Whole electrons as constraints: H₂PSeH as the P–Se bond stretches, (6e, 6o)

The model geometry is Cs, with these bond lengths in Å: P–Se 2.27; P–H1, P–H2 1.42; Se–H3 1.47. Angles: H1–P–Se 97°, H3–Se–P 93°. Dihedral: H1–P–Se–H3 133°. From there P–Se is set to r = 2.27, 4.5, 5.7 and 7.3 Å, the pieces moving rigidly. At each point H is the Coulomb Hamiltonian of 6 electrons in the 6 active orbitals of a ¹A′ CASSCF/cc-pVDZ solution, with 23 inner orbitals (17 a′, 6 a″) kept full. This finite model is defined by its integrals in double precision, and its lower bounds say nothing about the continuum.

The active orbitals are rotated to diagonalize their Löwdin population on one side of the bond, A (P, H1 and H2), assigned to A if that exceeds ½, and made natural within each side. At 7.3 Å, A has orbitals 1, 2, 3, 4 and 5 of these (Cs labels):
1 (a′): σ(P–H); P 3p 50%, H1/H2 1s 44%
2 (a″): σ(P–H); H1/H2 1s 53%, P 3p 45%
3 (a′): P 3p
4 (a″): σ*(P–H); P 3p 51%, H1/H2 1s 46%
5 (a′): σ*(P–H); H1/H2 1s 50%, P 3p 32%
6 (a′): Se 4p

E(r) is H's lowest singlet eigenvalue, in millihartree (mEh) from −2742.344 hartree, and the stretching energy is E(7.3 Å) − E(2.27 Å). Do the density-matrix lower bounds share out fractions of an electron, and what does it buy to forbid that?

Energy bounds are rounded outwards (lower ones down, upper ones up). The gaps and percentages that follow come from the printed numbers.

⟨H⟩ is linear in the one- and two-electron density matrices (the moments), so its minimum under conditions that every state obeys is a lower bound, here certified in interval arithmetic. The minimizing moments are called the optimum. With annihilators a, occupations n = a†a and their total N, ⟨B†B⟩ ≥ 0 for any linear combination B of monomials aa (D), a†a† (Q) or a†a (G). For aaa (T1) or a†aa (T2), the three-electron terms cancel in ⟨B†B + BB†⟩ ≥ 0. The moments are spin-invariant, and obey the sum rules ⟨X(N − 6)⟩ = ⟨XS_z⟩ = 0 for X = 1 or a†a.

A count K, meaning a sum of occupations with integer coefficients, has integer eigenvalues, so ⟨(K − j)(K − j − 1)⟩ ≥ 0 for every whole j. This cut is linear in the moments. It says that if ⟨K⟩ has the fractional part f, then K's variance is at least f(1 − f), where G only asks for 0.

Full CI gives a numerically exact trial state Ψ, and a stretching energy of 70.762 mEh. Each lower bound below is followed by its gap to the trial energy, as a share of that. N_A counts the active electrons on A, and is listed by its mean and variance (rounded and uncertified).
r | E ≤ | N_A in Ψ | E ≥ by DQG | its N_A | E ≥ by DQG+T1+T2 | its N_A
2.27 Å | −0.093 | 4.884, 0.380 | −2.54 (3.5%) | 4.885, 0.378 | −0.110 (0.024%) | 4.884, 0.380
4.5 Å | 69.301 | 4.997, 0.007 | 66.86 (3.4%) | 4.996, 0.008 | 69.295 (0.0085%) | 4.997, 0.007
5.7 Å | 70.554 | 5.000, 0.000 | 68.34 (3.1%) | 5.000, 0.000 | 70.551 (0.0042%) | 5.000, 0.000
7.3 Å | 70.669 | 5.000, 0.000 | 68.47 (3.1%) | 5.000, 0.000 | 70.665 (0.0057%) | 5.000, 0.000
At 7.3 Å neither optimum clearly breaks the cut for N_A, but other counts can still be too sharp.

At 7.3 Å, Ψ has the leading weights |221001⟩ 0.975, |111111⟩ 0.0098, |201201⟩ 0.0050, |021021⟩ 0.0034 (digits are occupations), and the mean occupations 1.98, 1.97, 1.00, 0.02, 0.02, 1.00. The DQG optimum has 1.98, 1.97, 1.00, 0.03, 0.02, 1.00. A search over coefficients 0 and ±1 now adds, at first one at a time, cuts that are violated by over 0.001 (n with no arrow counts both spins). Each line describes the optimum under the cuts above it, only the first few are shown, and a sum marked ≈ was taken before rounding. From DQG, each line's cut is the best of up to six tried.

From DQG, where E ≥ 68.47:
K = n₃ + n₄↑ + n₅↑ − n₅↓ − n₆ has the mean 0.0128 and the variance 0.0074, below 0.0128×0.9872 = 0.0126 (in Ψ, 0.0120 and 0.0134). Imposing ⟨K(K − 1)⟩ ≥ 0 gives E ≥ 68.51, with 1.8% of the gap closed.
K = n₂↑ + n₄↑ + n₅↑ + n₆↓ − n₃↑ has the mean 1.0125 and the variance 0.0088, below 0.0125×0.9875 = 0.0123 (in Ψ, 1.0106 and 0.0159). Imposing ⟨(K − 1)(K − 2)⟩ ≥ 0 gives E ≥ 68.53, with 2.7% of the gap closed so far.
K = n₁ + n₂ + n₄↑ + n₅ − n₆ has the mean 2.9870 and the variance 0.0100, below 0.9870×0.0130 = 0.0128 (in Ψ, 2.9880 and 0.0119). Imposing ⟨(K − 2)(K − 3)⟩ ≥ 0 gives E ≥ 68.56, with 4.1% of the gap closed so far.
K = n₃ + n₆ − n₅↓ has the mean 1.9876 and the variance 0.0093, below 0.9876×0.0124 = 0.0122 (in Ψ, 1.9881 and 0.0118). Imposing ⟨(K − 1)(K − 2)⟩ ≥ 0 gives E ≥ 68.59, with 5.5% of the gap closed so far.
K = n₂↑ + n₃↓ + n₄↑ + n₅↑ − n₆↑ has the mean 1.0123 and the variance 0.0098, below 0.0123×0.9877 = 0.0121 (in Ψ, 1.0106 and 0.0159). Imposing ⟨(K − 1)(K − 2)⟩ ≥ 0 gives E ≥ 68.61, with 6.4% of the gap closed so far.

At 4.5 Å, the orbitals are 1 [σ(P–H), a′], 2 [σ(P–H), a″], 3 [P 3p, a′], 4 [σ*(P–H), a″], 5 [σ*(P–H), a′] and 6 [Se 4p, a′], with the first 5 on A. Ψ has the leading weights |221001⟩ 0.968, |111111⟩ 0.0097, |201201⟩ 0.0050, |220002⟩ 0.0048, and the mean occupations 1.98, 1.97, 1.00, 0.02, 0.02, 1.00. The DQG optimum has 1.98, 1.97, 1.00, 0.03, 0.02, 1.00.

From DQG, where E ≥ 66.86:
K = n₁↑ + n₂↑ + n₅↓ has the mean 1.9870 and the variance 0.0106, below 0.9870×0.0130 = 0.0128 (in Ψ, 1.9879 and 0.0125). Imposing ⟨(K − 1)(K − 2)⟩ ≥ 0 gives E ≥ 66.93, with 2.9% of the gap closed.
K = n₁↑ + n₃↑ + n₆↑ has the mean 1.9874 and the variance 0.0097, below 0.9874×0.0126 = 0.0124 (in Ψ, 1.9894 and 0.0113). Imposing ⟨(K − 1)(K − 2)⟩ ≥ 0 gives E ≥ 67.02, with 6.6% of the gap closed so far.
K = n₃↑ + n₆↑ − n₅↓ has the mean 0.9878 and the variance 0.0108, below 0.9878×0.0122 = 0.0121 (in Ψ, 0.9881 and 0.0126). Imposing ⟨K(K − 1)⟩ ≥ 0 gives E ≥ 67.04, with 7.4% of the gap closed so far.
K = n₁ + n₂↓ + n₄↑ + n₅↑ has the mean 2.9877 and the variance 0.0111, below 0.9877×0.0123 = 0.0121 (in Ψ, 2.9893 and 0.0110). Imposing ⟨(K − 2)(K − 3)⟩ ≥ 0 gives E ≥ 67.05, with 7.8% of the gap closed so far.

The lower bounds after up to 18 such cuts each (at most 12 a round), with the share of each gap that the cut for N_A alone closes, and that all of them close (– if the search found none violated by over 0.001 at the start, or there was no gap):
r | DQG and cuts | N_A alone | all cuts | DQG+T1+T2 and cuts | N_A alone | all cuts
2.27 Å | −2.37 (3.2%) | – | 6.9% | −0.110 (0.024%) | – | –
4.5 Å | 67.05 (3.2%) | – | 7.8% | 69.295 (0.0085%) | – | –
5.7 Å | 68.51 (2.9%) | – | 7.7% | 70.551 (0.0042%) | – | –
7.3 Å | 68.64 (2.9%) | – | 7.7% | 70.665 (0.0057%) | – | –

At 7.3 Å, DQG with cuts (9.1 s, the whole search included) is still looser than DQG+T1+T2 without (1.4 s). In this orbital space the stretching energy is at least 68.47 − (−0.093) = 68.563 mEh by DQG, and at least 70.665 − (−0.093) = 70.758 by DQG+T1+T2.